Sums of squares for a spin-½ chain with YXY, XZ, ZX and X terms

Each site n ∈ ℤ has a spin ½, with Pauli matrices Xₙ, Yₙ, Zₙ, and

H = Σₙ [YₙXₙ₊₁Yₙ₊₂ + 0.25 (XₙZₙ₊₁ + ZₙXₙ₊₁ + Xₙ)].

Bound the ground-state energy per site, e, by writing H as a constant plus squares.

Bounds are rounded outwards (lower ones down, upper ones up), but values after ≈ are rounded to the nearest. Gaps come from the printed numbers.

Term by term, e ≥ −1.75. Anticommuting terms do better, with a term shared among its translates where that helps: (Y₁X₂Y₃ + 0.25Z₁X₂ + 0.25X₁)² = 1.125 and (0.125X₁Z₂ + 0.125X₂Z₃)² = 0.03125, so e ≥ −√1.125 − √0.03125 ≥ −1.238.

A square A†A has a nonnegative mean, and a Pauli string's lies in [−1, 1]. Write ≃ for equality once summed over translates.
A = 9 + 3X₃ + 3X₂Z₃ + 8Y₁X₂Y₃ has A†A = 163 + 54X₃ + 54X₂Z₃ + 144Y₁X₂Y₃ ≃ 163 + 54X₁ + 54X₁Z₂ + 144Y₁X₂Y₃.
B = 9 + 3Z₁X₂ + 3Z₂X₃ + 8Y₂X₃Y₄ has B†B = 163 + 54Z₁X₂ + 54Z₂X₃ + 144Y₂X₃Y₄ ≃ 163 + 108Z₁X₂ + 144Y₁X₂Y₃.
The summand of H is then ≃ (1/216) A†A + (1/432) B†B − 163/144, so e ≥ −163/144 ≈ −1.1319.

A better choice:
C = 8 + 2X₂ + 2Z₁X₂ + 2Z₂X₃ + 7Y₂X₃Y₄ has C†C = 125 + 8Z₁ + 32X₂ + 32Z₁X₂ + 32Z₂X₃ + 112Y₂X₃Y₄ ≃ 125 + 32X₁ + 8Z₁ + 64Z₁X₂ + 112Y₁X₂Y₃.
D = 2 + 10X₃ + 2Z₄ − 3iX₂Y₃ + 9iY₁X₂Z₃ has D†D = 198 + 40X₃ + 8Z₄ + 60X₂Z₃ + 40X₃Z₄ + 180Y₁X₂Y₃ ≃ 198 + 40X₁ + 8Z₁ + 100X₁Z₂ + 180Y₁X₂Y₃.
E = 2 + 10X₃ − 3iX₂Y₃ − 2Z₂X₃ + 9iY₁X₂Z₃ has E†E = 198 − 40Z₂ + 40X₃ + 60X₂Z₃ − 8Z₂X₃ + 180Y₁X₂Y₃ ≃ 198 + 40X₁ − 40Z₁ + 60X₁Z₂ − 8Z₁X₂ + 180Y₁X₂Y₃.
The summand of H is then ≃ 0.0041 C†C + 0.0018 D†D + 0.00117 E†E − 1.10056 − 0.0004 Z₁ − 0.0002 X₁Z₂ − 0.00304 Z₁X₂ + 0.0062 Y₁X₂Y₃, so e ≥ −1.10056 − 0.0004 − 0.0002 − 0.00304 − 0.0062 = −1.1104.

Matrix-product states of bond dimension χ give e ≤ −0.668 (χ = 2), −1.016 (χ = 4), −1.0374 (χ = 8) and −1.0376 (χ = 16 to 32). From its unrounded means, the best has ⟨C†C⟩ = 7.76, ⟨D†D⟩ = 11.2 and ⟨E†E⟩ = 14.1. With their weights these contribute 0.0318 + 0.0202 + 0.0165 = 0.0685 to its excess of about 0.0728 over −1.1104, and the leftover strings the rest. The best product state found has −0.6649, which puts the correlation energy at about 0.3727. Gaps to −1.0376 below are fractions of that.

A semidefinite program finds the best squares built from all strings, of limited length, in a window of sites, with leftover terms of H bounded by their size:

most factors | most sites spanned | window | strings | e ≥ | gap | time
1 | 1 | 4 | 13 | −1.548 | 137% | 0.02 s
1 | 1 | 12 | 37 | −1.547 | 137% | 0.03 s
2 | 2 | 4 | 40 | −1.077 | 11% | 0.03 s
2 | 2 | 10 | 112 | −1.063 | 6.8% | 0.4 s
2 | 3 | 6 | 100 | −1.051 | 3.6% | 0.2 s
3 | 3 | 4 | 112 | −1.071 | 9.0% | 0.2 s
3 | 3 | 6 | 208 | −1.0428 | 1.4% | 3 s
2 | 3 | 10 | 184 | −1.049 | 3.1% | 3 s

So −1.0428 ≤ e ≤ −1.0376. The lower bound comes from the row (3, 3, 6), by a separate certificate that is not printed. The row (2, 3, 6) falls from −1.051 to −1.055 when the squares may not use Yₙ anywhere, −1.053 without XₙXₙ₊₁, −1.053 without ZₙYₙ₊₁, −1.053 without YₙZₙ₊₁, −1.053 without YₙYₙ₊₁, −1.053 without ZₙYₙ₊₂, −1.053 without YₙXₙ₊₁ and −1.053 without XₙYₙ₊₁. Other strings, which it uses no more than these, were not tested.

uncertified mean | best row's optimum | trial state
YₙXₙ₊₁Yₙ₊₂ | −0.949 | −0.960
XₙZₙ₊₁ | −0.110 | −0.089
ZₙXₙ₊₁ | −0.110 | −0.089
Xₙ | −0.157 | −0.134
Zₙ | 0.034 | 0.028